Building Bazley's bound for ¹A₁, ³T₂ and ³A₁ in two electrons on charges 3/2, 1/2, 1/2, 1/2 and 1/2 (centred tetrahedron, R = 2.5 bohr)

Two electrons move in the continuum around fixed point charges: X(2), X(3), X(4) and X(5) form a regular tetrahedron, at a distance R from X(1) at its centre, where R = 2.5. In atomic units Ĥ = h₁ + h₂ + 1/r₁₂, with h = −∇²/2 − (3/2)/r_X(1) − (1/2)/r_X(2) − (1/2)/r_X(3) − (1/2)/r_X(4) − (1/2)/r_X(5). Energies omit the Coulomb energy among the centres, 4·(3/4)/2.5 + 6·(1/4)/4.082 ≈ 1.567. The point group is Td, with X(1) at (0, 0, 0) and X(2) at (1.44, 1.44, 1.44) and the others placed by symmetry. In each of the sectors ¹A₁ (totally symmetric), ³T₂ (transforming like z) and ³A₁, the levels are E₀ ≤ E₁ ≤ …, with each multiplet counted once. Which configurations carry the lower bound on E₀?

Bounds are rounded outwards (lower ones down, upper ones up). Gaps and percentages come from the printed numbers.

The states of h below −0.28 are counted by the eigenvalues above 1 of its Birman–Schwinger kernel. Expanding that in 1425 Sturmians, with a bound on the rest, shows that eigenvalue number 31 is at most 0.962, so there are only 30: 5×a₁ + 6×t₂ + 2×e + t₁. Gaussian orbitals |i⟩ approximate those, and 2×a₁ + 2×t₂ + e more, marked °, allow for correlation. Bounds on their residuals prove h ≥ Σ eᵢ|i⟩⟨i| − 0.28(1 − P), where P projects on all 40. These are the main ones used below, with their radius about the centre of charge, their mean inverse distance from each kind of centre (which shows where they sit) and their e:

orbital | √⟨r²⟩ | ⟨1/r_X(1)⟩ | ⟨1/r_X(2)⟩ | e
1a₁ | 1.14 | 1.50 | 0.40 | −1.9248
1t₂ | 2.58 | 0.49 | 0.39 | −0.9989
2a₁ | 3.04 | 0.57 | 0.36 | −0.9194
2t₂ | 3.60 | 0.34 | 0.32 | −0.6346
3t₂ | 5.1 | 0.29 | 0.23 | −0.5129
3a₁ | 5.8 | 0.28 | 0.21 | −0.4802
4a₁ | 5.1 | 0.24 | 0.24 | −0.4002
6t₂ | 8.6 | 0.18 | 0.15 | −0.3117
5a₁ | 9.5 | 0.17 | 0.14 | −0.2947
8t₂° | 3.9 | 0.73 | 0.36 | −0.0485
7a₁° | 4.2 | 1.45 | 0.34 | −0.0068

Without repulsion a configuration has its bare energy, the sum of its e. A state with an electron outside P is only known to lie above −1.9248 − 0.28 = −2.2048, a ceiling on every bound from these orbitals. Bazley's projection restores part of the repulsion: by Cauchy–Schwarz, 1/r₁₂ is at least the operator that is (Q r₁₂ Q)⁻¹ on a set Q of configurations and 0 elsewhere, so that replacement lowers every level. A bound is set either by an eigenvalue of the matrix inside Q or by something left outside. Q starts from the lowest configuration. Each later step adds the lowest one outside if that holds the bound down, and otherwise the one that gains most at that step. The first few give a certificate: with their bare energies D on a diagonal and a rounded matrix M ≥ Q r₁₂ Q, completing squares in D + M⁻¹ − x leaves as many negative ones as there are eigenvalues below x. That is done with the exact M⁻¹ and shown rounded, without terms under 0.0005, and rounding M and x can leave it a little below the table's row for the same configurations. The conclusions use each table's last row, and not these short certificates.

¹A₁ has 7·8/2 (a₁⊗a₁) + 8·9/2 (t₂⊗t₂) + 3·4/2 (e⊗e) + 1·2/2 (t₁⊗t₁) = 71 configurations. From above, 64 correlated Gaussians give −3.0508, which leaves 0.7988 to recover from bare (1a₁)².

added to Q | its bare energy | bound set by | E₀ ≥ | recovered
(1a₁)² | −1.9248 − 1.9248 = −3.8496 | Q's matrix | −3.1591 | 86.4%
1a₁ 2a₁ | −1.9248 − 0.9194 = −2.8442 | Q's matrix | −3.1387 | 89.0%
1a₁ 7a₁° | −1.9248 − 0.0068 = −1.9316 | Q's matrix | −3.1321 | 89.8%
1a₁ 3a₁ | −1.9248 − 0.4802 = −2.4050 | Q's matrix | −3.1266 | 90.5%
1a₁ 5a₁ | −1.9248 − 0.2947 = −2.2195 | Q's matrix | −3.1216 | 91.1%
(1t₂)² | −0.9989 − 0.9989 = −1.9978 | Q's matrix | −3.1174 | 91.7%
1t₂ 8t₂° | −0.9989 − 0.0485 = −1.0474 | Q's matrix | −3.1135 | 92.2%
all 71 |  | Q's matrix | −3.0866 | 95.5%

For the first three, with x = −3.133:

rows of M | rows of M⁻¹, to four decimals | diagonal of D + M⁻¹ − x
1.449  −0.514  −0.196 | 0.7485  0.1395  0.0659 | 0.0319
−0.514  2.965  −0.440 | 0.1395  0.3704  0.0603 | 0.6592
−0.196  −0.440  3.158 | 0.0659  0.0603  0.3291 | 1.5305

The quadratic form is about 1.531(v₃ + 0.043v₁ + 0.039v₂)² + 0.657(v₂ + 0.209v₁)² + 0.0006v₁². Outside Q nothing is below 1a₁ 3a₁ at −2.4050, so E₀ ≥ −3.133, against the table's −3.1321.

³T₂ has 7·8 (a₁⊗t₂) + 8·7/2 (t₂⊗t₂) + 8·3 (t₂⊗e) + 8·1 (t₂⊗t₁) + 3·1 (e⊗t₁) = 119 configurations. From above, 128 correlated Gaussians give −2.5339, which leaves 0.3898 to recover from bare 1a₁ 1t₂.

added to Q | its bare energy | bound set by | E₀ ≥ | recovered
1a₁ 1t₂ | −1.9248 − 0.9989 = −2.9237 | Q's matrix | −2.5615 | 92.9%
1t₂ 2a₁ | −0.9989 − 0.9194 = −1.9183 | 1a₁ 2t₂ | −2.5594 | 93.5%
1a₁ 2t₂ | −1.9248 − 0.6346 = −2.5594 | Q's matrix | −2.5568 | 94.1%
1a₁ 3t₂ | −1.9248 − 0.5129 = −2.4377 | Q's matrix | −2.5526 | 95.2%
1a₁ 8t₂° | −1.9248 − 0.0485 = −1.9733 | Q's matrix | −2.5511 | 95.6%
1a₁ 6t₂ | −1.9248 − 0.3117 = −2.2365 | Q's matrix | −2.5492 | 96.1%
1t₂ 2t₂ | −0.9989 − 0.6346 = −1.6335 | Q's matrix | −2.5480 | 96.4%
all 119 |  | Q's matrix | −2.5378 | 99.0%

For the first three, with x = −2.559:

rows of M | rows of M⁻¹, to four decimals | diagonal of D + M⁻¹ − x
2.77  −0.45  −0.11 | 0.3679  0.0397  0.0114 | 0.0032
−0.45  4.17  −0.01 | 0.0397  0.2441  0.0019 | 0.8848
−0.11  −0.01  3.57 | 0.0114  0.0019  0.2805 | 0.2801

The quadratic form is about 0.885(v₂ + 0.045v₁ + 0.002v₃)² + 0.280(v₃ + 0.041v₁)² + 0.0010v₁². Outside Q nothing is below 1a₁ 3t₂ at −2.4377, so E₀ ≥ −2.559, against the table's −2.5568.

³A₁ has 7·6/2 (a₁⊗a₁) + 8·7/2 (t₂⊗t₂) + 3·2/2 (e⊗e) = 52 configurations. From above, 64 correlated Gaussians give −2.4973, which leaves 0.3469 to recover from bare 1a₁ 2a₁.

added to Q | its bare energy | bound set by | E₀ ≥ | recovered
1a₁ 2a₁ | −1.9248 − 0.9194 = −2.8442 | Q's matrix | −2.5185 | 93.9%
1a₁ 3a₁ | −1.9248 − 0.4802 = −2.4050 | Q's matrix | −2.5143 | 95.1%
1a₁ 7a₁° | −1.9248 − 0.0068 = −1.9316 | Q's matrix | −2.5107 | 96.1%
1a₁ 5a₁ | −1.9248 − 0.2947 = −2.2195 | Q's matrix | −2.5081 | 96.9%
1t₂ 8t₂° | −0.9989 − 0.0485 = −1.0474 | Q's matrix | −2.5054 | 97.7%
1t₂ 3t₂ | −0.9989 − 0.5129 = −1.5118 | Q's matrix | −2.5033 | 98.3%
1t₂ 6t₂ | −0.9989 − 0.3117 = −1.3106 | Q's matrix | −2.5016 | 98.8%
all 52 |  | Q's matrix | −2.5004 | 99.1%

For the first three, with x = −2.513:

rows of M | rows of M⁻¹, to four decimals | diagonal of D + M⁻¹ − x
3.08  −0.76  −0.37 | 0.3442  0.0539  0.0518 | 0.0130
−0.76  5.57  −0.75 | 0.0539  0.1938  0.0510 | 0.3018
−0.37  −0.75  3.24 | 0.0518  0.0510  0.3264 | 0.9078

The quadratic form is about 0.908(v₃ + 0.057v₁ + 0.056v₂)² + 0.299(v₂ + 0.171v₁)² + 0.0013v₁². Outside Q nothing is below 1a₁ 4a₁ at −2.3250, so E₀ ≥ −2.513, against the table's −2.5107.

Taking out of the full Q every configuration with an orbital of one symmetry lowers the bounds by:

orbitals | ¹A₁ | ³T₂ | ³A₁
a₁ | 0.7630 (to bare (1a₁)²) | 0.3859 (to bare 1a₁ 1t₂) | 0.3438 (to bare 1a₁ 2a₁)
t₂ | 0.0271 | 0.3859 (to bare 1a₁ 1t₂) | 0.0072
e | 0.0006 | 0.0023 | under 0.0001
t₁ | under 0.0001 | under 0.0001 | unused

The full bounds took 16 s. In the vector that attains each (uncertified), the slack comes from the projected repulsion and from replacing h by e. Those two parts reach from the unrounded bound up to that vector's own true energy, and so need not add up to the gap to the Gaussians' upper bound. That gap is also given relative to the ionization energy (the ion's ground energy, from a separate trial function, less this level's upper bound: −1.925 + 3.050 = 1.125 for ¹A₁, −1.925 + 2.533 = 0.608 for ³T₂, −1.925 + 2.497 = 0.572 for ³A₁).

sector | leading weights | true − projected repulsion | ⟨h₁ + h₂⟩ − bare | gap
¹A₁ | (1a₁)² 0.922, 1a₁ 2a₁ 0.065, 1a₁ 7a₁° 0.0026 | 0.7158 − 0.6737 = 0.0421 | 0.0036 | 0.0358 (3.2%)
³T₂ | 1a₁ 1t₂ 0.951, 1a₁ 3t₂ 0.036, 1t₂ 2a₁ 0.0030 | 0.3614 − 0.3577 = 0.0037 | 0.0013 | 0.0039 (0.64%)
³A₁ | 1a₁ 2a₁ 0.953, 1a₁ 3a₁ 0.038, 1a₁ 7a₁° 0.0031 | 0.3222 − 0.3197 = 0.0025 | 0.0031 | 0.0031 (0.54%)